Density-matrix bounds for nitrosyl chloride (ClNO) as the N–Cl bond stretches, (6e, 6o)

The model geometry is Cs, with these bond lengths in Å: N–Cl 1.96; N–O 1.13. Angle: O–N–Cl 114°. From there N–Cl is set to r = 1.7, 1.96, 2.4, 2.8, 3.3, 3.9 and 4.9 Å, the pieces moving rigidly. At each point H is the Coulomb Hamiltonian of 6 electrons in the 6 natural orbitals of a ¹A′ CASSCF/cc-pVDZ solution, with 13 inner orbitals (11 a′, 2 a″) kept full. This finite model is defined by its integrals in double precision, and its lower bounds say nothing about the continuum.

Orbitals at 1.96 Å (Cs labels; main atomic weights):
1 (a′): σ(N–O); O 2p 54%, N 2p 41%
2 (a′): in-plane π(N–O); O 2p 79%, N 2p 13%
3 (a″): π(N–O); O 2p 61%, N 2p 37%
4 (a″): π*(N–O); N 2p 57%, O 2p 36%
5 (a′): σ*(N–Cl); N 2p 43%, Cl 3p 22%, non-valence 16%
6 (a′): σ*(N–O); N 2p 37%, O 2p 27%, N 2s 14%

E(r) is H's lowest singlet eigenvalue, in millihartree (mEh) from −588.709 hartree. The correlation energy will mean its depth below the restricted Hartree–Fock solution of H that is reached from Φ, the closed-shell determinant of these orbitals with most weight in that state. How do the lower bounds hold up along this path, and do MP2 or coupled cluster fall below them?

Energy bounds are rounded outwards (lower ones down, upper ones up), and MP2, CCSD and CCSD(T) energies towards E. The bounds' gaps, and the percentages that follow, come from the printed numbers.

⟨H⟩ is linear in the one- and two-electron density matrices (the moments), so its minimum under conditions that every state obeys is a lower bound, here certified in interval arithmetic. The minimizing moments are called the optimum. With annihilators a, occupations n = a†a and their total N, ⟨B†B⟩ ≥ 0 for any linear combination B of monomials aa (D), a†a† (Q) or a†a (G). For aaa (T1) or a†aa (T2), the three-electron terms cancel in ⟨B†B + BB†⟩ ≥ 0. The moments are spin-invariant, and obey the sum rules ⟨X(N − 6)⟩ = ⟨XS_z⟩ = 0 for X = 1 or a†a.

Full CI gives the trial state Ψ (¹A′), which is numerically exact, so the gaps below are the lower bounds' own slack.
r | natural occupations | weight of Φ | correlation energy | E ≤
1.7 Å | 1.98 1.98 1.94 0.06 0.02 0.02 | 0.95 | 124 | −118.217
1.96 Å | 1.98 1.96 1.93 0.07 0.04 0.02 | 0.94 | 141 | −142.327
2.4 Å | 1.97 1.95 1.93 0.07 0.05 0.03 | 0.93 | 160 | −136.601
2.8 Å | 1.97 1.94 1.93 0.07 0.06 0.03 | 0.93 | 168 | −112.733
3.3 Å | 1.97 1.94 1.93 0.07 0.06 0.03 | 0.92 | 173 | −81.441
3.9 Å | 1.97 1.93 1.93 0.07 0.07 0.03 | 0.92 | 175 | −51.947
4.9 Å | 1.97 1.93 1.93 0.07 0.07 0.03 | 0.92 | 175 | −22.401

Lower bounds, with each gap as a share of the correlation energy:
r | DQ | DQG | DQG+T1 | DQG+T1+T2
1.7 Å | −728 (492%) | −122.31 (3.3%) | −121.01 (2.3%) | −118.626 (0.33%)
1.96 Å | −874 (519%) | −146.99 (3.3%) | −145.85 (2.5%) | −142.973 (0.46%)
2.4 Å | −966 (518%) | −142.02 (3.4%) | −140.93 (2.7%) | −137.585 (0.62%)
2.8 Å | −980 (516%) | −118.56 (3.5%) | −117.44 (2.8%) | −113.868 (0.68%)
3.3 Å | −971 (514%) | −87.56 (3.5%) | −86.39 (2.9%) | −82.671 (0.71%)
3.9 Å | −953 (515%) | −58.22 (3.6%) | −57.02 (2.9%) | −53.225 (0.73%)
4.9 Å | −924 (515%) | −28.68 (3.6%) | −27.48 (2.9%) | −23.682 (0.73%)
mean seconds | 0.04 | 0.08 | 0.1 | 0.6

Next is the DQG optimum, uncertified. An eigenvalue is the least value of a condition's mean square over B with coefficients of norm 1 (– if above −10⁻⁵).
r | DQG gap | largest difference from Ψ's occupations | T1 eigenvalue | T2 eigenvalue | gap closed by T1
1.7 Å | 4.093 | 0.0069 | −0.0035 | −0.0044 | 32%
1.96 Å | 4.663 | 0.0078 | −0.0029 | −0.0041 | 24%
2.4 Å | 5.419 | 0.0081 | −0.0022 | −0.0037 | 20%
2.8 Å | 5.827 | 0.0081 | −0.0022 | −0.0037 | 19%
3.3 Å | 6.119 | 0.0084 | −0.0020 | −0.0036 | 19%
3.9 Å | 6.273 | 0.0085 | −0.0020 | −0.0036 | 19%
4.9 Å | 6.279 | 0.0085 | −0.0020 | −0.0036 | 19%

At 1.96 Å, Ψ has the leading weights |222000⟩ 0.939, |220200⟩ 0.020, |211110⟩ 0.014 (digits are occupations of that point's natural orbitals, in order). The DQG optimum violates T2, for example on orbitals 1 [σ(N–O)], 2 [in-plane π(N–O)], 5 [σ*(N–Cl)] and 6 [σ*(N–O)]. Take B₁ = a†₆↓a₆↑a₂↓ and B₂ = a†₅↑a₆↑a₁↑ (braces are anticommutators).
rounded mean of | Ψ | DQG
{B₁†, B₁} = n₂↓n₆↑(1−n₆↓) + (1−n₂↓)(1−n₆↑)n₆↓ = n₆↓ + n₂↓n₆↑ − n₂↓n₆↓ − n₆↑n₆↓ | 0.0070 | 0.0062
{B₂†, B₂} = n₁↑(1−n₅↑)n₆↑ + (1−n₁↑)n₅↑(1−n₆↑) | 0.0010 | −0.0002
{B₁†, B₂} = −[n₆↑ + (1−n₆↑)]a†₂↓a†₅↑a₆↓a₁↑ = −a†₂↓a†₅↑a₆↓a₁↑ | 0.0007 | 0.0023
The last column's −0.0002 for B₂ is already impossible, and the cross term makes it worse. For B = B₁ − 2B₂, ⟨B†B + BB†⟩ = 0.0062 − 4×0.0002 − 4×0.0023 = −0.0038, against 0.0082 in Ψ. Alone, this 2×2 block gives E ≥ −146.91, closing 1.7% of the gap.

That optimum also violates T1, for example on orbitals 1 [σ(N–O)], 2 [in-plane π(N–O)], 5 [σ*(N–Cl)] and 6 [σ*(N–O)]. Take B₁ = a₆↓a₅↑a₁↑ and B₂ = a₅↓a₅↑a₂↑.
rounded mean of | Ψ | DQG
{B₁†, B₁} = n₁↑n₅↑n₆↓ + (1−n₁↑)(1−n₅↑)(1−n₆↓) = 1 − n₁↑ − n₅↑ − n₆↓ + n₁↑n₅↑ + n₁↑n₆↓ + n₅↑n₆↓ | 0.0084 | 0.0077
{B₂†, B₂} = n₂↑n₅↑n₅↓ + (1−n₂↑)(1−n₅↑)(1−n₅↓) | 0.0008 | −0.0001
{B₁†, B₂} = [n₅↑ + (1−n₅↑)]a†₁↑a†₆↓a₅↓a₂↑ = a†₁↑a†₆↓a₅↓a₂↑ | 0.0010 | 0.0025
The last column's −0.0001 for B₂ is already impossible, and the cross term makes it worse. For B = B₁ − 2B₂, ⟨B†B + BB†⟩ = 0.0077 − 4×0.0001 − 4×0.0025 = −0.0027, against 0.0076 in Ψ. Alone, this 2×2 block gives E ≥ −146.96, closing 0.6% of the gap.

At 4.9 Å, where the DQG gap is largest in mEh, Ψ has the leading weights |222000⟩ 0.922, |211110⟩ 0.020, |220200⟩ 0.018. The DQG optimum violates T2, for example on orbitals 1 [σ(N–O)], 2 [in-plane π(N–O)], 5 [in-plane π*(N–O)] and 6 [σ*(N–O)]. Take B₁ = a†₆↓a₆↑a₂↑ and B₂ = a†₅↓a₆↑a₁↑.
rounded mean of | Ψ | DQG
{B₁†, B₁} = n₂↑n₆↑(1−n₆↓) + (1−n₂↑)(1−n₆↑)n₆↓ = n₆↓ + n₂↑n₆↑ − n₂↑n₆↓ − n₆↑n₆↓ | 0.0099 | 0.0091
{B₂†, B₂} = n₁↑(1−n₅↓)n₆↑ + (1−n₁↑)n₅↓(1−n₆↑) | 0.0007 | −0.0002
{B₁†, B₂} = −[n₆↑ + (1−n₆↑)]a†₂↑a†₅↓a₆↓a₁↑ = −a†₂↑a†₅↓a₆↓a₁↑ | −0.0012 | −0.0020
The last column's −0.0002 for B₂ is already impossible, and the cross term makes it worse. For B = B₁ + 3B₂, ⟨B†B + BB†⟩ = 0.0091 − 9×0.0002 − 6×0.0020 = −0.0047, against 0.0090 in Ψ. Alone, this 2×2 block gives E ≥ −28.66, closing 0.3% of the gap.

That optimum also violates T1, for example on orbitals 2 [in-plane π(N–O)] and 5 [in-plane π*(N–O)]. For B = a₅↓a₅↑a₂↑, {B†, B} = n₂↑n₅↑n₅↓ + (1−n₂↑)(1−n₅↑)(1−n₅↓) = 1 − n₂↑ − n₅↑ − n₅↓ + n₂↑n₅↑ + n₂↑n₅↓ + n₅↑n₅↓ has the mean 0.0009 in Ψ, but −0.0005 in that optimum. Alone, this inequality gains next to nothing.

MP2, CCSD (iterated from the CISD amplitudes) and CCSD(T) are floating-point values for the same H, on the restricted Hartree–Fock solution that Φ relaxes to. A value below a lower bound is marked with the first rung that shows it. Unmarked values lie above E.
r | HOMO–LUMO gap (hartree) | MP2 | CCSD | CCSD(T)
1.7 Å | 0.86 | −115.7 | −116.78 | −117.26
1.96 Å | 0.89 | −143.53 < DQG+T1+T2 | −139.9 | −141.02
2.4 Å | 0.91 | −142.9 < DQG | −133.2 | −134.76
2.8 Å | 0.92 | −121.4 < DQG | −109.0 | −110.6
3.3 Å | 0.92 | −91.5 < DQG | −77.5 | −79.1
3.9 Å | 0.91 | −62.8 < DQG | −48.0 | −49.5
4.9 Å | 0.90 | −33.5 < DQG | −18.5 | −19.9
MP2 is below this H's exact energy at 1.96 Å, 2.4 Å, 2.8 Å, 3.3 Å, 3.9 Å and 4.9 Å, at 4.9 Å by at least −23.682 − (−33.5) = 9.818 mEh (5.6% of the correlation energy).

One point's lower bound and another's upper bound enclose E(4.9 Å) − E(1.96 Å), which the trial energies put at 119.926.
conditions | at least | at most | width over that
DQG | −28.68 − (−142.327) = 113.647 | −22.401 − (−146.99) = 124.589 | 9.1%
DQG+T1 | −27.48 − (−142.327) = 114.847 | −22.401 − (−145.85) = 123.449 | 7.2%
DQG+T1+T2 | −23.682 − (−142.327) = 118.645 | −22.401 − (−142.973) = 120.572 | 1.6%
DQG proves that 1.96 Å is the lowest of these points in this orbital space, whereas DQ cannot rule out 1.7 Å, 2.4 Å, 2.8 Å, 3.3 Å, 3.9 Å or 4.9 Å.